Certified bond orders and spin correlations of a C₁₂H₁₂ hydrocarbon with one hexagon in the Hubbard model

The molecule is C₁₂H₁₂, with the SMILES C=CC1=CC=C(C=C)C(=C)C1=C. Its 12 carbons, numbered in that order, have one π orbital each, and the 12 bonds are 1–2–…–8, 9–10, 11–12, 3–11, 6–9 and 9–11. The Hamiltonian is H = −t Σ hᵢⱼ + U Σ nᵢ↑nᵢ↓, where hᵢⱼ = Σσ (c†ᵢσ cⱼσ + h.c.) hops along a bond. Here t = 1 and U = 6, so energies are in units of t.

Consider the lowest state of this finite lattice model with 12 π electrons and total spin S = Sᶻ = 0, or the equal mixture if there are several. We bound its expectation values of 11 local operators X, such as h₁₂, n₁₀↑n₁₀↓ and S₁·S₂. A bond's order is ⟨hᵢⱼ⟩/2.

Bounds are rounded outwards (lower ones down, upper ones up, after a tiny safety margin that can shift even round values). Ratios and percentages come from the printed numbers.

The Hückel levels are ±2.348, ±1.717, ±1.375, ±1, ±0.771 and ±0.234, so 12 free electrons close a shell below a gap of 0.468. Atom by atom, the frontier orbitals are (0.34, 0.08, −0.32, −0.26, 0.26, 0.32, −0.08, −0.34, −0.10, −0.45, 0.10, 0.45) at −0.234 and (0.34, −0.08, −0.32, 0.26, 0.26, −0.32, −0.08, 0.34, −0.10, 0.45, −0.10, 0.45) at 0.234. A Lanczos vector of spin 0 over 853,776 determinants shows that the lowest singlet has ⟨H⟩ ≤ −5.0116, against −3.8573 for the best determinant found, a correlation energy of 1.1543. So that singlet's ⟨X⟩ lies between the least and greatest values over all moments that obey its ceiling on ⟨H⟩, make ⟨A†B⟩ a positive semidefinite matrix, and have ⟨A†Z⟩ = 0 for Z = Σnᵢ − 12 and the total Sᶻ and S⁺. They are also invariant under spin rotations, particle–hole conjugation and the symmetry (1↔8, 2↔7, 3↔6, 4↔5, 9↔11, 10↔12). A and B run over 1, cᵢσ, nᵢ, nᵢ↑nᵢ↓, cᵢ↑cᵢ↓ and the spins Sᵢ and the families below, together with adjoints, spin-rotated images and i ↔ j.

level | added | moments | ⟨H⟩ ≥ | room under the ceiling | room/correlation energy | seconds for all X
1 | nᵢ↓cᵢ↑ on the 12 atoms | 222 | −6.2167 | 1.2051 | 104% | 1.6
2 | Sᶻᵢcⱼ↑ + S⁻ᵢcⱼ↓ on the 12 bonds; Sᶻᵢcₖ↑ + S⁻ᵢcₖ↓ on the 16 pairs i, k two bonds apart | 844 | −5.2809 | 0.2693 | 23% | 13
3 | c†ᵢσ cⱼσ′ and cᵢσ cⱼσ′ on the 12 bonds; Sᶻᵢ(nⱼ↓ − ½)cⱼ↑ + S⁻ᵢ(nⱼ↑ − ½)cⱼ↓ on the 12 bonds; nᵢcⱼ↑ on the 12 bonds | 1974 | −5.1611 | 0.1495 | 13% | 90
4 | stationarity conditions, ⟨[H, A†B]⟩ = 0, true of any eigenstate, for A and B of the form cᵢ↑ or nᵢ↓cᵢ↑ | 2013 | −5.1591 | 0.1475 | 13% | 110

Each end of each interval on ⟨X⟩ has its own verified certificate.

X | free electrons | level 1 | level 2 | level 3 | level 4 | symmetry-averaged trial state
h₁₂ | 1.763 | [−0.07, 1.77] | [0.47, 1.44] | [0.593, 1.337] | [0.718, 1.113] | 1.025
h₂₃ | 0.895 | [−0.17, 1.58] | [0.18, 1.14] | [0.267, 1.012] | [0.328, 0.898] | 0.558
h₃₄ | 1.353 | [−0.16, 1.63] | [0.32, 1.31] | [0.440, 1.203] | [0.500, 1.109] | 0.845
h₃,₁₁ | 0.859 | [−0.20, 1.53] | [0.21, 1.15] | [0.299, 1.018] | [0.346, 0.963] | 0.591
h₄₅ | 1.191 | [−0.56, 1.89] | [0.18, 1.45] | [0.291, 1.284] | [0.375, 1.119] | 0.720
h₁₂ − h₂₃ | 0.868 | [−1.26, 1.58] | [−0.50, 1.08] | [−0.297, 0.940] | [−0.161, 0.781] | 0.467
n₉↑n₉↓ | 0.250 | [0.00, 0.24] | [0.033, 0.138] | [0.042, 0.123] | [0.062, 0.108] | 0.075
n₁₀↑n₁₀↓ | 0.250 | [−0.001, 0.157] | [0.007, 0.088] | [0.012, 0.073] | [0.022, 0.055] | 0.038
S₁·S₂ | −0.291 | [−0.75, 0.75] | [−0.71, −0.23] | [−0.684, −0.338] | [−0.667, −0.344] | −0.597
S₉·S₁₁ | −0.057 | [−0.74, 0.74] | [−0.54, 0.15] | [−0.461, 0.080] | [−0.450, 0.078] | −0.189
S₉·S₁₂ | 0.000 | [−0.75, 0.75] | [−0.39, 0.23] | [−0.218, 0.218] | [−0.214, 0.210] | 0.150

Level 1 proves that the interaction lowers ⟨n₁₀↑n₁₀↓⟩ and that the interaction lowers ⟨n₉↑n₉↓⟩. Level 3 proves that the interaction lowers ⟨S₁·S₂⟩. No level proves that bond 1–2 has a higher order than 2–3 or that the spins on atoms 9 and 12 are ferromagnetically correlated, as in the trial state. Subtracting level 4's intervals of h₁₂ and h₂₃ would give [−0.180, 0.785], 1.02 times as wide as bounding the difference itself. Stationarity narrows the intervals by 2% for S₉·S₁₁ up to 47% for h₁₂.

A worse trial state raises the ceiling. At level 3 the interval for h₂₃ then grows like this:

ceiling raised by | room | interval | width/√room
0 | 0.1495 | [0.267, 1.012] | 1.9
0.1 | 0.2495 | [0.170, 1.120] | 1.9
0.4 | 0.5495 | [−0.015, 1.339] | 1.8
2 | 2.1495 | [−0.535, 1.828] | 1.6

From the first row to the third, the width goes as the room to the power 0.46, near the ½ expected if the least energy at fixed ⟨X⟩ is quadratic in ⟨X⟩.